Zero-point energy of ⁷⁵As¹⁹F from local energies

The ³Σ⁻ state of ⁷⁵As¹⁹F, not rotating and with electron spin ignored, is modelled in cm⁻¹ on the whole line by

H = −3.604 d²/dx² + V, V = 33340y² − 400y³ + 3800y⁴, y = 1 − e⁻ˣ < 1.

Here x = 1.8(r − 1.748) for a bond length r in Å, and the reduced mass 15.155 u gives the kinetic coefficient K = 3.604. V was fitted to CCSD(T)/def2-TZVPP energies from 1.56 to 2.08 Å (rms error 3 cm⁻¹ about its unrounded minimum) and made to keep a single well outside that range; the rounded numbers define H.

Enclose the lowest eigenvalue E₀, and test the spectroscopic formulas for ⁷⁵As¹⁹F against it. All claims are about this model, not about experiment.

Bounds, including any figure marked "at least", are rounded outwards (lower ones down, upper ones up). Slacks and percentages come from the printed numbers.

Expanding, V = 33340(x² − 1.012x³ + 0.7153x⁴ + …). Perturbation theory then gives levels Y₀₀ + ωₑ(v + ½) − ωₑxₑ(v + ½)², with ωₑ = 2√(3.604·33340) = 693.27443, ωₑxₑ = 3.05367 and Dunham's constant Y₀₀ = 0.15933.

A Morse curve D(y − η)² has levels (2v + 1)√(KD)(1 − η) − K(v + ½)². With D = 33367 and η = 3×10⁻⁵, V minus that curve is about −3.003×10⁻⁵ + 2.002y − 27y² − 400y³ + 3800y⁴, which is at least −0.094 (lowest at y = −0.049). So

E₀ ≥ √(3.604·33367)·0.99997 − 3.604/4 − 0.094 ≥ 345.77.

For A = d/dx + W(y), H = K A†A + U with U = V − KW² + K(1 − y)dW/dy, so E₀ ≥ min U. A linear W repeats the Morse comparison. A term wy² in W would cancel the −400y³ at w ≈ −0.577, and keeps U bounded below for |w| < √(3800/3.604) = 32.5. Take

W = −0.506 + 96.24y − 0.58y²,
U ≈ 345.926 − 0.01845y − 38.68y² + 2.345y³ + 3799y⁴.

U has minima 345.828 at y = −0.071 and 345.827 at y = 0.071, so E₀ ≥ 345.82. That removes 19% of the Morse bound's slack. It is still 0.21 under the best upper bound below, 346.0313594. In an uncertified grid solution the discarded K⟨A†A⟩ accounts for 0.00034 cm⁻¹, and the rest is the mean of U above the bound.

From above, take φ = exp(−95.89x − 96.4e⁻ˣ). Integrating by parts, 192.8⟨yⁿ⁺¹⟩ = (1.02 − n)⟨yⁿ⟩ + n⟨yⁿ⁻¹⟩, so ⟨y⟩ = 0.005290, ⟨y²⟩ = 0.00518727079, ⟨y³⟩ = 2.8513×10⁻⁵ and ⟨y⁴⟩ = 8.04220×10⁻⁵. The kinetic energy is 3.604·95.89/2, and

E₀ ≤ ⟨H⟩ ≈ 172.793780 + 172.943608 − 0.011405 + 0.305603, at most 346.03159.

The local energy Hφ/φ ≈ 346.488 + 6.949y − 151.8y² − 400y³ + 3800y⁴ has variance σ² = 0.54913. Also V ≥ 33400y² − 1, which puts E₁ above 1031. Temple's inequality, E₀ ≥ ⟨H⟩ − σ²/(E₁ − ⟨H⟩), then lowers ⟨H⟩ by 0.54913/(1031 − 346.03159) ≈ 0.000802, to E₀ ≥ 346.03078.

Now multiply φ by a polynomial F(y). Any positive ψ gives Barta's bound E₀ ≥ min Hψ/ψ, which is the factorization with W = −ψ′/ψ; a linear program chooses F for it. Temple's bound uses the F of lowest energy (Ritz's). Each slack is the distance below 346.0313594, relative to the anharmonic shift |E₀ − ωₑ/2| = 0.606.

degree ≤ | Barta | slack | Temple | slack | Ritz (upper) | time
0 | 344.47 | 258% | 346.03078 | 0.096% | 346.03159 | 100 ms
2 | 345.72 | 51% | 346.03077 | 0.097% | 346.03156 | 400 ms
4 | 345.84 | 32% | 346.0313535 | 0.00097% | 346.0313609 | 500 ms
6 | 346.0262 | 0.85% | 346.0313593 | 1.7×10⁻⁵% | 346.0313595 | 700 ms
8 | 346.03110 | 0.043% | 346.0313593 | 1.7×10⁻⁵% | 346.0313594 | 1.3 s

Barta's certificate for degree ≤ 4 is F = 1 − 0.0037y + 0.08y² + 0.26y³ + 0.07y⁴. Its local energy dips to 345.842 at y = −0.069 and 345.846 at y = 0.064, while φ has an rms width of 0.072 in y. Sturm's theorem shows that neither F nor (H − 345.84)(Fφ)/φ has a root with y ≤ 1.

Barta's bound passes Temple's for φ alone at degree 8. For ⁷⁵As¹⁹F the best enclosure is 346.0313593 ≤ E₀ ≤ 346.0313594 cm⁻¹. Hence ωₑ/2 = 346.637 is too high by at least 0.60, ωₑ/2 − ωₑxₑ/4 = 345.874 is too low by at least 0.15 and ωₑ/2 − ωₑxₑ/4 + Y₀₀ = 346.03313 is too high by at least 0.0017.

Gaps and ratios use the printed bounds unless stated. Intermediate decimals and uncertified values are each rounded from full precision. The final lower bound is the table's at degree 6, and the worked certificates are lower rungs.